The equation of state of the t–J model on the two-leg ladder

Spin-½ electrons move on an infinite one-dimensional lattice with sites A and B in each cell, and the operators c are projected so that no site is doubly occupied. Each cell's bonds, with the far end's cell offset in brackets, are of two types:
  α (legs): A–A(1), B–B(1), with t = 1, J = 0.4
  β (rungs): A–B, with t = 0.7, J = 0.2
Each site has three bonds.

  H = Σ_bonds [−t T_ij + J(S_i·S_j − (1/4) n_i n_j)],

with T_ij = Σ_σ (c†_iσ c_jσ + h.c.), n_i = n_i↑ + n_i↓ and S_i the spin at i. Let e(n) be the ground-state energy per site at n electrons per site. What do bounds on it prove about the chemical potential, the charge gap at n = 1/2 and phase separation?

Bounds are rounded outwards (lower ones down, upper ones up), the lines' intercepts down and trial values Φ up; a tiny safety margin can shift even round values. Percentages come from the printed numbers.

Lower bounds come from Anderson's argument. In a symmetry-averaged state equivalent terms have equal means, so one cell of H − μ Σ n_i has the same mean as any cluster operator h with the same total coefficient for each type of term. That mean is at least the lowest level of h over all particle numbers. All sites are equivalent. The coefficients are optimized on the sites A0 B0 A1 B1 A2, and then on A0 B0 A1 B1 A2 B2 A3 B3 A4 B4, there with T_ij and S_i·S_j allowed on further pairs, in 3 s a point. Sites are named by position, so B1 is site B of cell 1. Upper bounds are from matrix-product states of bond dimension up to 56. The gap between the two is given relative to the energy that the upper bound gains over uncorrelated sites, filled at random.

At n = 1/2, with sites numbered from 1 as listed, the coefficients on five sites, at μ = −0.1, round to
  h = −1.15 T_13 − 0.13 T_24 − 0.72 T_35 − 0.29 T_12 − 0.41 T_34 + 0.22 S_1·S_3 − 0.05 S_2·S_4 + 0.63 S_3·S_5 + 0.33 S_1·S_2 − 0.13 S_3·S_4 − 0.62 n_1 n_3 + 0.02 n_2 n_4 + 0.4 n_3 n_5 − 0.14 n_1 n_2 + 0.09 n_3 n_4 + 0.4 n_1 + 0.16 n_3 − 0.27 n_4 − 0.09 n_5.
With 0, 1, 2, … electrons the lowest levels are about 0.00, −1.28, −1.716, −1.718, −1.694, −0.79. The proved minimum gives e ≥ [−1.7185 − 0.1]/2 ≥ −0.9093. A separate certificate, not shown, has less rounded coefficients, and its own minimum over all particle numbers gives −0.9083.

The table's other lower bounds, including all those on 10 sites, come from separate certificates that are not shown. Unless stated otherwise, what follows uses the better lower bound in each row. Each certificate holds at every density, as a line of slope μ below e(n).
n | lower bound, 5 sites | lower bound, 10 sites | upper bound | uncorrelated sites | gap | the better bound's line
1/6 | −0.4501 | −0.4255 | −0.4105 | −0.0035 | 3.7% | −0.0442 − 2.288n
1/4 | −0.6325 | −0.5841 | −0.5631 | −0.0078 | 3.8% | −0.1921 − 1.568n
1/3 | −0.7807 | −0.6982 | −0.6724 | −0.0139 | 3.9% | −0.3196 − 1.136n
3/8 | −0.8471 | −0.7420 | −0.7107 | −0.0176 | 4.5% | −0.3745 − 0.98n
1/2 | −0.9083 | −0.7939 | −0.7625 | −0.0313 | 4.3% | −0.7404 − 0.107n
2/3 | −0.8544 | −0.7529 | −0.7166 | −0.0556 | 5.5% | −1.2169 + 0.696n
3/4 | −0.7556 | −0.6832 | −0.6517 | −0.0703 | 5.4% | −1.404 + 0.961n
5/6 | −0.6351 | −0.5843 | −0.5585 | −0.0868 | 5.5% | −1.7727 + 1.426n
7/8 | −0.5637 | −0.5240 | −0.5030 | −0.0957 | 5.2% | −1.8094 + 1.469n
Exactly, e(0) = 0.

Since e is convex, its slopes on either side of n lie between those of any chords to a lower and a higher density. The best chords give:
  n = 1/6: μ ≥ (−0.4255 − 0)/(1/6) ≥ −2.56 and μ ≤ (−0.5631 + 0.4255)/(1/12) ≤ −1.65
  n = 1/4: μ ≥ (−0.5841 + 0.4105)/(1/12) ≥ −2.09 and μ ≤ (−0.6724 + 0.5841)/(1/12) ≤ −1.05
  n = 1/3: μ ≥ (−0.6982 + 0.5631)/(1/12) ≥ −1.63 and μ ≤ (−0.7625 + 0.6982)/(1/6) ≤ −0.38
  n = 3/8: μ ≥ (−0.7420 + 0.5631)/0.125 ≥ −1.44 and μ ≤ (−0.7625 + 0.7420)/0.125 ≤ −0.16
  n = 1/2: μ ≥ (−0.7939 + 0.7107)/0.125 ≥ −0.67 and μ ≤ (−0.7166 + 0.7939)/(1/6) ≤ 0.47
  n = 2/3: μ ≥ (−0.7529 + 0.7625)/(1/6) ≥ 0.05 and μ ≤ (−0.5585 + 0.7529)/(1/6) ≤ 1.17
  n = 3/4: μ ≥ (−0.6832 + 0.7166)/(1/12) ≥ 0.40 and μ ≤ (−0.5030 + 0.6832)/0.125 ≤ 1.45
  n = 5/6: μ ≥ (−0.5843 + 0.6517)/(1/12) ≥ 0.80 and μ ≤ (−0.5030 + 0.5843)/(1/24) ≤ 1.96
  n = 7/8: μ ≥ (−0.5240 + 0.6517)/0.125 ≥ 1.02
The charge gap at n = 1/2, the jump of the slope, is at most 0.47 + 0.67 = 1.14. Chords cannot show that it is positive.

If two densities coexist, e is linear between them. That rules out these pairs, and any that enclose them:
  0 and 1/4: mixed with weights 1/3 and 2/3, they have energy at least −0.3894, but e(1/6) ≤ −0.4105;
  1/6 and 1/3: mixed with weights 1/2 and 1/2, they have energy at least −0.5619, but e(1/4) ≤ −0.5631;
  1/4 and 1/2: mixed with weights 1/2 and 1/2, they have energy at least −0.6890, but e(3/8) ≤ −0.7107;
  3/8 and 2/3: mixed with weights 4/7 and 3/7, they have energy at least −0.7467, but e(1/2) ≤ −0.7625;
  1/2 and 5/6: mixed with weights 1/2 and 1/2, they have energy at least −0.6891, but e(2/3) ≤ −0.7166.

At a given μ the density minimizes e − μn. A line a + sn and a trial value Φ of e − μn then require a + (s − μ)n ≤ Φ.
  At μ = −1.5 the state with n = 1/4 reaches −0.1881, so n ≥ (−0.1881 + 0.0442)/(−2.288 + 1.5) ≥ 0.18 and n ≤ (−0.1881 + 0.3745)/(−0.98 + 1.5) ≤ 0.36.
  At μ = −0.8 the state with n = 3/8 reaches −0.4107, so n ≥ (−0.4107 + 0.1921)/(−1.568 + 0.8) ≥ 0.28 and n ≤ (−0.4107 + 0.7404)/(−0.107 + 0.8) ≤ 0.48.
  At μ = 0 the state with n = 1/2 reaches −0.7625, so n ≥ (−0.7625 + 0.3745)/(−0.98) ≥ 0.39 and n ≤ (−0.7625 + 1.2169)/0.696 ≤ 0.66.
  At μ = 0.7 the state with n = 2/3 reaches −1.1832, so n ≥ (−1.1832 + 0.7404)/(−0.107 − 0.7) ≥ 0.54 and n ≤ (−1.1832 + 1.7727)/(1.426 − 0.7) ≤ 0.82.